A dilute three-dimensional Bose gas with a hard core and four repulsive steps

Spinless bosons fill space, with ħ = mass = 1 and a pair potential v(r) that is infinite for r < 0.1, 36 up to r = 0.3, 16 up to r = 0.4, 9 up to r = 0.7, 2.25 up to r = 1 and 0 beyond. We bound the ground-state energy per particle, e, in the thermodynamic limit, at the densities n = 0.00001, n = 5×10⁻⁷, n = 10⁻⁹ and n = 2×10⁻¹⁴.

Bounds on e are rounded outwards (lower ones down, upper ones up), and the gaps between them come from the printed numbers. Each k² is rounded down.

Solve ∇²f = vf outwards, with sinh(κr)/r and cosh(κr)/r, κ = √v: κ = 6 gives f′/f = 3.864 at r = 0.3, κ = 4 gives f′/f = 2.677 at r = 0.4, κ = 3 gives f′/f = 1.848 at r = 0.7 and κ = 1.5 gives f′/f = 1.0344 at r = 1. Matching 1 − a/r gives the scattering length a = 1.0344/2.0344 = 0.5085. Energies marked * are in units of the dilute limit, 2πna.

Dyson's lemma. If −∇²f + vf = k²f has f > 0 and f′ ≥ 0 up to R, then integrating along rays in the other particles' Voronoi cells gives H ≥ k²X/2, where X counts the particles with a neighbour within R. The others form a packing, so their share is at most √2/(nR³) (Hales), and e ≥ k²(1 − share)/2.

From above, take such an f with f′(b) just above 0, scaled to 1 from b on. Its product over pairs has e = (n/2)∫g(v − ½∇²ln f) (Jackson–Feenberg). The bracket is nonnegative, and as f ≤ 1 the pair distribution obeys g ≤ f²/(1 − h)², with h = n∫(1 − f²). So e ≤ e₂/(1 − h)², where e₂ = (n/2)∫(f′² + vf²).

Quantity | n = 0.00001 | n = 5×10⁻⁷ | n = 10⁻⁹ | n = 2×10⁻¹⁴
na³ | 1.31×10⁻⁶ | 6.57×10⁻⁸ | 1.31×10⁻¹⁰ | 2.63×10⁻¹⁵
R | 66 | 180 | 1300 | 55000
k² | 0.00000538 | 2.62×10⁻⁷ | 6.94×10⁻¹⁰ | 9.16×10⁻¹⁵
packed share | 0.492 | 0.485 | 0.644 | 0.425
e* ≥ | 0.0427 | 0.0422 | 0.0386 | 0.0412
b | 20 | 60 | 500 | 20000
h | 0.00519 | 0.00231 | 0.000320 | 0.0000102
e₂* | 1.0313 | 1.0103 | 1.0012 | 1.0000
e* ≤ | 1.0421 | 1.0150 | 1.0019 | 1.0001

Cells (Lieb–Yngvason). In Neumann cells of side ℓ, keep a share η of the kinetic energy, with gap Δ = ηπ²/(2ℓ²), and turn the rest into UX, with U = (1 − η)k²/2. In the constant state |0⟩ of p particles, let q be the chance that a pair is within R, and q₀ ≤ 1 its value without walls. Then ⟨X⟩ ≥ x = p(q/q₀)(1 − (1 − q₀)^(p−1)), and counting pairs gives ⟨X²⟩/⟨X⟩ ≤ w = min(p, p(p − 1)q[2 + (p − 2)(4q₀ + (p − 3)q)]/x). Since X ≥ X|0⟩⟨0|X/⟨X⟩, the cell's energy Eₚ is at least the smaller root of E² − (Δ + Uw)E + ΔUx, and E₁ = 0. If Eₚ ≥ μp − c up to a p at which Eₚ ≥ μp, superadditivity extends that to all p, and e ≥ μ − c/(nℓ³). The tables show a few p, and their x, w and Eₚ* use unrounded inputs.

n = 0.00001: ℓ = 67, R = 22, k² = 0.000149 and η = 0.35 give Δ* = 12.0, U* = 1.52 and q = 0.09941. Take μ* = 0.4007.
p | 2 | 3 | 7 | 10
x | 0.1988 | 0.5523 | 2.901 | 5.123
w | 2.000 | 2.801 | 7.000 | 10.00
Eₚ* | 0.2447 | 0.6444 | 2.647 | 4.037
Eₚ* − μ*p | −0.5567 | −0.5577 | −0.1579 | 0.03
The worst of all p ≤ 10 is p = 3, so e* ≥ 0.4007 − 0.5577/3.00763, which certifies 0.215.

n = 5×10⁻⁷: ℓ = 200, R = 54, k² = 0.00000985 and η = 0.3 give Δ* = 23.2, U* = 2.16 and q = 0.05964. Take μ* = 0.5328.
p | 2 | 3 | 10 | 16
x | 0.1193 | 0.3431 | 3.899 | 8.389
w | 2.000 | 2.430 | 10.00 | 16.00
Eₚ* | 0.2187 | 0.6172 | 4.891 | 8.532
Eₚ* − μ*p | −0.8469 | −0.9812 | −0.437 | 0.0072
The worst of all p ≤ 16 is p = 3, so e* ≥ 0.5328 − 0.9812/4, which certifies 0.287.

n = 10⁻⁹: ℓ = 2100, R = 320, k² = 4.66×10⁻⁸ and η = 0.19 give Δ* = 66.5, U* = 5.91 and q = 0.01241. Take μ* = 0.8858.
p | 2 | 4 | 9 | 17 | 25
x | 0.02482 | 0.1467 | 0.8485 | 3.025 | 6.305
w | 2.000 | 2.175 | 3.092 | 6.132 | 11.39
Eₚ* | 0.1247 | 0.7332 | 4.135 | 13.29 | 22.21
Eₚ* − μ*p | −1.6469 | −2.81 | −3.8372 | −1.7686 | 0.065
The worst of all p ≤ 25 is p = 9, so e* ≥ 0.8858 − 3.8372/9.261, which certifies 0.471.

n = 2×10⁻¹⁴: ℓ = 120000, R = 9300, k² = 1.89×10⁻¹² and η = 0.076 give Δ* = 408, U* = 13.7 and q = 0.001784. Take μ* = 1.449.
p | 2 | 17 | 35 | 74 | 112
x | 0.003569 | 0.4783 | 2.056 | 8.992 | 19.96
w | 2.000 | 2.528 | 4.276 | 12.52 | 26.95
Eₚ* | 0.04571 | 6.110 | 26.03 | 105.9 | 189.7
Eₚ* − μ*p | −2.85229 | −18.523 | −24.685 | −1.326 | 27.412
The worst of all p ≤ 112 is p = 35, so e* ≥ 1.449 − 24.685/34.56, which certifies 0.734.

Result | n = 0.00001 | n = 5×10⁻⁷ | n = 10⁻⁹ | n = 2×10⁻¹⁴
e* ≥, cells reoptimized for Temple's Ux(Δ − Uw)/(Δ − Ux) | 0.181 | 0.257 | 0.451 | 0.730
best gap/upper bound | 79% | 72% | 53% | 27%